Bounds on the magnetization curve of the spin-1/2 Heisenberg antiferromagnet on the simplex-decorated diamond lattice, J = (1, 1)

Spins 1/2 sit on the infinite diamond lattice with every site replaced by a fully connected group of sites, one for each of its bonds. Its 3D cell has eight sites (A1 to A8), and A4(1,0,0) is A4 shifted by (1,0,0) cells. Each cell's 16 bonds form two symmetry classes:
class 1, J₁ = 1: A1–A2, A1–A6, A1–A8, A2–A6, A2–A8, A3–A4, A3–A5, A3–A7, A4–A5, A4–A7, A5–A7, A6–A8 (making tetrahedra)
class 2, J₂ = 1: A1–A3, A2–A4(1,0,0), A5–A8(0,0,1), A6–A7(0,1,0) (making dimers)
H = Σ J Sᵢ·Sⱼ − h Σ Sᶻᵢ counts each bond once, with ħ = 1. Bound the ground-state energy per site e at every h ≥ 0, and the field h* at which all spins become polarized.

Decimal bounds and ranges are rounded outwards (lower ends down, upper ends up). Gaps come from the rounded bounds.

Let c₁, c₂ be the mean of ⟨S·S⟩ over each class, and m that of ⟨Sᶻ⟩. Then e = (3/2)c₁ + (1/2)c₂ − hm. A piece with total spin T has Tᶻ ≤ T, so any rising line under its levels, plotted against T, is an operator inequality in Tᶻ. Averaged over the piece's symmetry copies, it holds for these means in any state. S₁, S₂, … are a piece's spins as listed, and a sum of spins shares its letter with its quantum number.

The bond A1–A2 has levels −3/4, 1/4 at T = 0, 1, so c₁ ≥ max[−3/4, 2m − 3/4].
The bond A1–A3 likewise gives c₂ ≥ max[−3/4, 2m − 3/4].
(a) On the triangle {A1, A2, A8}, T = S₁+S₂+S₃ gives S₁·S₂ + S₁·S₃ + S₂·S₃ = (1/2)T(T+1) − 9/8. Its lowest level for each T is −3/4, 3/4 at T = 1/2, 3/2, and Tᶻ averages to 3m. So
  3c₁ ≥ max[−3/4, (9/2)m − 3/2].
(b) On the 5-site piece {A1, A3, A2, A6, A8}, K = S₃+S₄+S₅, L = S₂+K and T = S₁+L give 3S₁·L + S₃·S₄ + S₃·S₅ + S₄·S₅ = (3/2)T(T+1) − (3/2)L(L+1) + (1/2)K(K+1) − 9/4. Its lowest level for each T is −15/4, −15/4, 15/4 at T = 1/2, 3/2, 5/2, and Tᶻ averages to 5m. So
  12c₁ + 3c₂ ≥ max[−15/4, (75/2)m − 15].

Minimizing e under these, with c₁ ≤ 1/4, c₂ ≤ 1/4 and |m| ≤ 1/2, gives a broken line:
h | optimal c₁, c₂ | optimal m | e ≥
0 to 1/4 | −1/8, −3/4 | 0 | −9/16
1/4 to 13/4 | −7/32, −3/8 | 3/16 | −33/64 − (3/16)h
above 13/4 | 1/4, 1/4 | 1/2 | 1/2 − (1/2)h
As e is concave in h, and its slope is at least −1/2, only the corners need proof, each by a positive combination of the inequalities:
  h = 0: e = (1/8)c₂ + (3/8)(4c₁ + c₂) ≥ −3/32 − 15/32 = −9/16
  h = 1/4: e = (1/8)(c₂ − 2m) + (3/8)(4c₁ + c₂) ≥ −3/32 − 15/32 = −9/16
  h = 13/4: e = (1/2)(c₂ − 2m) + (3/4)(2c₁ − 3m) ≥ −3/8 − 3/4 = −9/8

Trial states give upper bounds. In the cone state the spins have azimuth 0° at A1, 0° at A2, 180° at A3, 180° at A4, 0° at A5, 180° at A6, 0° at A7, 180° at A8 in every cell, and one polar angle θ. So e ≤ −(1/4) sin²θ + (1/2) cos²θ − (1/2)h cos θ, which is least at cos θ = (1/3)h, up to 1.
State 1 has each class-1 tetrahedron at its lowest level with T = Tᶻ = 0: c₁ = −1/4, c₂ = 0 and m = 0, so e ≤ −3/8.
State 2 has each class-1 tetrahedron at its lowest level with T = Tᶻ = 1, shared equally by its sites: c₁ = −1/12, c₂ = 1/16 and m = 1/4, so e ≤ −3/32 − (1/4)h.
State 3 has all spins up: c₁ = 1/4, c₂ = 1/4 and m = 1/2, so e ≤ 1/2 − (1/2)h.

The pieces are added one at a time below. Gaps are relative to 0.375, the size of the trial energy at h = 0. The last column is what the inequalities allow once e is at most the trial energy, before that is rounded.
h | e ≥ from bonds | with (a) | with (b) | e ≤ | gap | m over its saturated value
0 | −1.500 | −0.750 | −0.563 | −0.375 (state 1) | 50% | ≤ 0.47
0.5 | −1.500 | −0.750 | −0.610 | −0.375 (state 1) | 63% | ≤ 0.55
1 | −1.500 | −0.750 | −0.704 | −0.375 (state 1) | 88% | ≤ 0.67
1.5 | −1.500 | −0.834 | −0.797 | −0.468 (state 2) | 88% | ≤ 0.75
2 | −1.500 | −0.917 | −0.891 | −0.593 (state 2) | 79% | 0.03 to 0.85
2.5 | −1.500 | −1.000 | −0.985 | −0.770 (cone) | 57% | 0.18 to 0.95
3 | −1.500 | −1.084 | −1.079 | −1.000 (state 3) | 21% | 0.31 to 1.00

Above h = 13/4 the lower bound equals the polarized state's energy, so h* ≤ 13/4. The cone is lower than that state up to h = 3. So 3.000 ≤ h* ≤ 3.250.